Anticommutators of three-fermion operators for the Hubbard model on an infinite decorated chain of three sites per cell

The number of electrons is free. h is the hopping below for each spin, plus U(n↑ − ½)(n↓ − ½) on each site of one cell. H is the sum of h over all shifts of the site numbers by multiples of 3. Enclose the ground-state energy per cell, e₀, for
  (a) the hopping (−2c₁†c₂ − 2c₁†c₃ − 2c₂†c₃ − 2c₂†c₄ − 4c₃†c₅ − c₃†c₆ + h.c.), with U = 32, 32, 24 site by site
  (b) the hopping (−c₁†c₂ − c₁†c₃ − c₂†c₃ − c₂†c₄ − 4c₃†c₅ − 4c₃†c₆ + h.c.), with U = 16
  (c) the hopping (−3c₁†c₂ − c₁†c₃ − 2c₂†c₃ − 2c₂†c₄ − c₃†c₅ − c₃†c₆ + h.c.), with U = 8
  (d) the hopping (−c₁†c₂ − 4c₁†c₃ − 3c₂†c₃ − 4c₂†c₄ − c₃†c₅ − c₃†c₆ + h.c.), with U = 8

Bounds are rounded outwards (lower ones down, upper ones up). Percentages come from the rounded numbers as printed.

(a) For the annihilator χ of one site and spin, let ζ = 2n − 1 for the opposite spin there. Let η be (U/8)ζχ plus each neighbour's annihilator times a share of that bond's hopping. Then η†η + ηη† is the number r², the sum of the squared coefficients. With A = rχ + η and B = rχ − η, A†A + BB† = 2r(r + K), where K is the site's shares of the bonds plus half its interaction. So K ≥ −r. Take, for one translate of each site,
  at c₄, η = 4ζc₄ − c₂ − c₅ − c₆, r² = 16 + 1 + 1 + 1 = 19
  at c₅, η = 4ζc₅ − (5/2)c₃ − c₄ − c₆ − c₇, r² = 16 + 25/4 + 1 + 1 + 1 = 101/4
  at c₆, η = 3ζc₆ − (1/2)c₃ − c₄ − c₅ − (3/2)c₈ − (1/2)c₉, r² = 9 + 1/4 + 1 + 1 + 9/4 + 1/4 = 55/4
Each bond's two shares add up to its hopping, so H is the sum of the K over sites and spins, and e₀ ≥ −2(√19 + √101/2 + √55/2) = −2√19 − √55 − √101 ≥ −26.1839.

For an upper bound, use a product of dimers, between which hopping has mean 0. A dimer with hopping t and repulsions U and U′ has the ground-state energy −√(4t² + (U + U′)²/16), and a lone electron has −U/4. Take the dimer 3–5 in every cell, and one electron on each remaining site. Then e₀ ≤ −√(64 + 196) − 8 = −8 − 2√65 ≤ −24.1245.

Hence −26.1839 ≤ e₀ ≤ −24.1245, a gap of 97% of the trial energy's depth below the level of separate atoms (at −22).

(b) Take, for one translate of each site,
  at c₄, η = 2ζc₄ − (1/2)c₂ − (1/2)c₅ − (1/2)c₆, r² = 4 + 1/4 + 1/4 + 1/4 = 19/4
  at c₅, η = 2ζc₅ − (3/2)c₃ − (1/2)c₄ − (1/2)c₆ − (1/2)c₇, r² = 4 + 9/4 + 1/4 + 1/4 + 1/4 = 7
  at c₆, η = 2ζc₆ − 2c₃ − (1/2)c₄ − (1/2)c₅ − (5/2)c₈ − 2c₉, r² = 4 + 4 + 1/4 + 1/4 + 25/4 + 4 = 75/4
So e₀ ≥ −2(√19/2 + √7 + 5√3/2) = −5√3 − 2√7 − √19 ≥ −18.3107.

Take the dimer 3–5 in every cell, and one electron on each remaining site. Then e₀ ≤ −√(64 + 64) − 4 = −4 − 8√2 ≤ −15.3137.

Hence −18.3107 ≤ e₀ ≤ −15.3137, a gap of 90% of the trial energy's depth below the level of separate atoms (at −12).

(c) Take, for one translate of each site,
  at c₄, η = ζc₄ − c₂ − c₅ − (1/2)c₆, r² = 1 + 1 + 1 + 1/4 = 13/4
  at c₅, η = ζc₅ − (1/2)c₃ − 2c₄ − (3/2)c₆ − c₇, r² = 1 + 1/4 + 4 + 9/4 + 1 = 17/2
  at c₆, η = ζc₆ − (1/2)c₃ − (1/2)c₄ − (1/2)c₅ − (1/2)c₈ − (1/2)c₉, r² = 1 + 1/4 + 1/4 + 1/4 + 1/4 + 1/4 = 9/4
So e₀ ≥ −2(√13/2 + √34/2 + 3/2) = −3 − √13 − √34 ≥ −12.4366.

Take the dimers 1–2, 4–5 and 6–9, repeated every six sites. Averaging over two cells, e₀ ≤ (−√(36 + 16) − √(36 + 16) − √(4 + 16))/2 = −√5 − 2√13 ≤ −9.4471.

Hence −12.4366 ≤ e₀ ≤ −9.4471, a gap of 87% of the trial energy's depth below the level of separate atoms (at −6).

(d) Take, for one translate of each site,
  at c₄, η = ζc₄ − (5/2)c₂ − (1/2)c₅ − 2c₆, r² = 1 + 25/4 + 1/4 + 4 = 23/2
  at c₅, η = ζc₅ − (1/2)c₃ − (1/2)c₄ − (3/2)c₆ − (3/2)c₇, r² = 1 + 1/4 + 1/4 + 9/4 + 9/4 = 6
  at c₆, η = ζc₆ − (1/2)c₃ − 2c₄ − (3/2)c₅ − (1/2)c₈ − (1/2)c₉, r² = 1 + 1/4 + 4 + 9/4 + 1/4 + 1/4 = 8
So e₀ ≥ −2(√46/2 + √6 + 2√2) = −4√2 − 2√6 − √46 ≥ −17.3382.

Take the dimers 2–3, 4–6 and 5–7, repeated every six sites. Averaging over two cells, e₀ ≤ (−√(36 + 16) − √(64 + 16) − √(64 + 16))/2 = −4√5 − √13 ≤ −12.5498.

Hence −17.3382 ≤ e₀ ≤ −12.5498, a gap of 73% of the trial energy's depth below the level of separate atoms (at −6).